The first gap of a non-separable three-dimensional optical lattice, without searching the zone

An atom in the infinite continuum has H = −(∂x² + 0.75∂y² + 2∂z²) + V, of period 2π in each coordinate, with

V = −1.5 C₁ − 1.5 C₂ − C₃ − 0.6 C₄ − 1.5 C₅ − 0.6 C₆
C₁ = cos x
C₂ = cos y
C₃ = cos z
C₄ = cos x cos y
C₅ = cos x cos z
C₆ = cos y cos z

All quantities are dimensionless, and Eₙ(k) is the nth Bloch level. Bound Δ = min E₂(k) − max E₁(k).

Bounds are rounded outwards (lower ones down, upper ones up). Percentages and bounds on Δ come from the printed numbers.

First compare with separable potentials. For factors in [−1, 1], a product falls short of 1 by at most the sum of their shortfalls, and is at most the mean of their squares. Both bounds are exact at the origin:

−1 + cos x + cos y ≤ C₄ ≤ 1/2 + (1/4) cos 2x + (1/4) cos 2y
−1 + cos x + cos z ≤ C₅ ≤ 1/2 + (1/4) cos 2x + (1/4) cos 2z
−1 + cos y + cos z ≤ C₆ ≤ 1/2 + (1/4) cos 2y + (1/4) cos 2z
V ≥ V₋ = −1.35 − 1.5 cos x − 0.525 cos 2x − 1.5 cos y − 0.3 cos 2y − cos z − 0.525 cos 2z
V ≤ V₊ = 2.7 − 3.6 cos x − 2.7 cos y − 3.1 cos z

Their bands are sums of one-dimensional bands, whose edges are periodic or antiperiodic levels. Leaving out the constants:

axis | V₋: band 1 starts above | V₋: band 2 starts above | V₊: band 1 ends below
x | −0.876 | 0.783 | −2.324
y | −0.911 | 0.538 | −1.743
z | −0.285 | 0.976 | −1.464

So E₁ ≤ 2.7 − 2.324 − 1.743 − 1.464 = −2.831 and, exciting along z, E₂ ≥ −1.35 − 0.876 − 0.911 + 0.976 = −2.161. That proves Δ ≥ 0.67.

Next put walls at x, y, z = ±π. Every Bloch state is allowed by free (Neumann) walls, and every state within hard (Dirichlet) walls obeys any Bloch condition. So at all k, E₂ is at least the second free level N₂, and E₁ at most the first hard level D₁. The box's states separate by parity. Term by term, V ≥ v = −(1.5×1 + 1.5×1 + 1×1 + 0.6×1 + 1.5×1 + 0.6×1) = −6.7.

The factor cosⁿ(x/2) vanishes on the walls, and has ⟨−∂x²⟩ = n²/(8n − 4) and ⟨cos hx⟩ = n!²/[(n − h)!(n + h)!]. The product with n = 4, 4 and 2 has kinetic energy 4/7 + 3/7 + 2/3, and ⟨C₁⟩ = 4/5, ⟨C₂⟩ = 4/5, ⟨C₃⟩ = 2/3, ⟨C₄⟩ = 16/25, ⟨C₅⟩ = 8/15 and ⟨C₆⟩ = 8/15. So D₁ ≤ −2.904, which with the bound from V₋ gives Δ ≥ 0.743.

N₂ is the least of the second all-even free level and the other parities' lowest ones.

In large bases of sines and cosines, Ritz's method and a Schur complement, with V ≥ −6.7 on the omitted functions, give:

walls | first function | its energy | lowest level | second level
free | 1 | 0 | [−3.010, −3.009] | [−0.070, −0.069]
free | sin(z/2) | 1 | [−0.606, −0.605] | –
free | sin(y/2) | 0.9375 | [−1.35103, −1.35102] | –
free | sin(x/2) | 1 | [−0.904, −0.903] | –
free | sin(y/2) sin(z/2) | 1.7875 | [0.815, 0.816] | –
free | sin(x/2) sin(z/2) | 1.625 | [0.841, 0.842] | –
free | sin(x/2) sin(y/2) | 1.7875 | [0.589, 0.590] | –
free | sin(x/2) sin(y/2) sin(z/2) | 2.2625 | [1.917, 1.918] | –
hard | cos(x/2) cos(y/2) cos(z/2) | −1.7375 | [−2.97272, −2.97271] | –

So N₂ ≥ −1.35103, from the sin(y/2) level, D₁ ≤ −2.97271, and Δ ≥ 1.62168. Conversely, E₂ ≤ −1.35102 at k = (0, 1/2, 0) and E₁ ≥ −2.97272 at (1/2, 1/2, 1/2), so Δ ≤ 1.62170. Reflected in the walls, a box's states are Bloch states, and here the walls lose nothing within the precision. Smaller bases, with at least one function for each level, fall short of that upper bound on Δ as follows.

kinetic energy up to | free functions | N₂ ≥ | D₁ ≤ | Δ ≥ | relative shortfall | time
1 | 11 | −5.66 | −1.73 | −3.93 | 342% | 36 ms
2.5 | 28 | −4.46 | −2.11 | −2.35 | 245% | 0.1 s
5 | 65 | −2.30 | −2.78 | 0.48 | 70% | 53 ms
10 | 159 | −1.382 | −2.957 | 1.575 | 2.9% | 78 ms
20 | 398 | −1.35111 | −2.97261 | 1.62150 | 0.012% | 93 ms
40 | 1047 | −1.35103 | −2.97271 | 1.62168 | 0.0012% | 0.2 s

Moving one pair of walls to 0 and 2π gives N₂ ≥ −3.008 and D₁ ≤ −0.829 for x; N₂ ≥ −3.009 and D₁ ≤ −1.303 for y; N₂ ≥ −2.975 and D₁ ≤ −0.594 for z. Each of these fails to separate the bands.